E⊗e Jahn–Teller model with spin–orbit splitting: sixth level of a sector

A doublet (σz = ±1, σ₊ = σ₋† = |↑⟩⟨↓|) couples to the two circular components a and b of an untruncated vibration. In units of a's quantum,
H = a†a + b†b + 0.5σz + 0.6(aσ₊ + a†σ₋) + 0.6(b†σ₊ + bσ₋).
Enclose the sixth-lowest eigenvalue E among the states that H connects to |0,0,↓⟩ (no quanta in a, none in b).

Bounds are rounded outwards (lower ones down, upper ones up). Gaps come from the printed numbers.

aσ₊ annihilates |0,0,↓⟩, and b†σ₊ and a†σ₋ alternately generate |0,0,↓⟩, |0,1,↑⟩, |1,1,↓⟩, |1,2,↑⟩, |2,2,↓⟩, …. In this chain d(n) = ⟨n|H|n⟩ and β(n) = ⟨n−1|H|n⟩², counting sites from 0.
|j,j,↓⟩: d(2j) = j + j − 0.5 = 2j − 0.5, β(2j) = 0.36j.
|j,j+1,↑⟩: d(2j+1) = j + (j+1) + 0.5 = 2j + 1.5, β(2j+1) = 0.36(j+1).
Thus d = −0.5, 1.5, 1.5, 3.5, 3.5, 5.5, 5.5, 7.5, … and β = 0, 0.36, 0.36, 0.72, 0.72, 1.08, 1.08, 1.44, ….

For any weight q > 0, a link can lower the energy by at most qψ(n)² + (β/q)ψ(n−1)², by a completed square. So H ≥ diag R, with R(n) = d(n) − q(n) − β(n+1)/q(n+1) and q(0) = 0. For the tail, q(2j) = 0.5j and q(2j+1) = 0.5(j+1) give
R(2j) = 2j − 0.5 − 0.5j − 0.72 = 1.5j − 1.22,
R(2j+1) = 2j + 1.5 − 0.5(j+1) − 0.72 = 1.5j + 0.28.
Beyond site 10, R(n) ≥ R(11) = 7.78 ≥ x = 4.623, so there the pivots of H − x, eliminated inwards by p(n) = d(n) − x − β(n+1)/p(n+1), are at least q(n). From q(11) = 3, rounding down:
p(10): 4.877 − 2.16/3 → 4.157
p(9): 4.877 − 1.8/4.157 → 4.443
p(8): 2.877 − 1.8/4.443 → 2.471
p(7): 2.877 − 1.44/2.471 → 2.294
p(6): 0.877 − 1.44/2.294 → 0.249
p(5): 0.877 − 1.08/0.249 → −3.461
p(4): −1.123 + 1.08/3.461 → −0.811
p(3): −1.123 + 0.72/0.811 → −0.236
p(2): −3.123 + 0.72/0.236 → −0.073
p(1): −3.123 + 0.36/0.073 → 1.808
p(0): −5.123 − 0.36/1.808 → −5.323
With five negative pivots, Sylvester's law of inertia allows at most five levels below x, so E ≥ 4.623.

Cutting the chain after site 10 can only raise each level (Ritz). At x = 4.625, rounding up:
p(10): 4.875 → 4.875
p(9): 4.875 − 1.8/4.875 → 4.506
p(8): 2.875 − 1.8/4.506 → 2.476
p(7): 2.875 − 1.44/2.476 → 2.294
p(6): 0.875 − 1.44/2.294 → 0.248
p(5): 0.875 − 1.08/0.248 → −3.479
p(4): −1.125 + 1.08/3.479 → −0.814
p(3): −1.125 + 0.72/0.814 → −0.24
p(2): −3.125 + 0.72/0.24 → −0.125
p(1): −3.125 + 0.36/0.125 → −0.245
p(0): −5.125 + 0.36/0.245 → −3.655
Six are negative, so E < 4.625.

Likewise, with more digits and enough sites to converge, for levels 1 to 7:
level | uncoupled | lower | upper
1 | −0.5 | −0.6801 | −0.6799
2 | 1.5 | 0.8201 | 0.8202
3 | 1.5 | 1.9477 | 1.9478
4 | 3.5 | 2.6457 | 2.6458
5 | 3.5 | 4.0238 | 4.0239
6 | 5.5 | 4.6242 | 4.6243
7 | 5.5 | 5.9710 | 5.9711
Levels 5 and 6 stay at least 0.600 apart.

Levels 5 to 7 have the mean spacing D ≈ 0.974. Each row is a separate certificate, whose pivots keep more digits than the worked ones.
last site kept | lower (pivots) | upper (chain cut there) | gap/D | time
5 | 3.28 (tail) | 6.00 | 2.8 | 3 ms
6 | 4.58 | 4.93 | 0.36 | 3 ms
8 | 4.615 | 4.633 | 0.018 | 3 ms
9 | 4.6234 | 4.6250 | 0.0016 | 5 ms
11 | 4.6242130 | 4.6242200 | 7.2e-6 | 4 ms
13 | 4.624216997 | 4.624217010 | 1.3e-8 | 4 ms
(tail): set by the least R further out.

The uncertified eigenvector's largest weights are 37% on |3,3,↓⟩, 24% on |2,2,↓⟩ and 22% on |1,2,↑⟩, with ⟨a†a⟩ ≈ 2.29, ⟨b†b⟩ ≈ 2.64 and ⟨σz⟩ ≈ −0.308.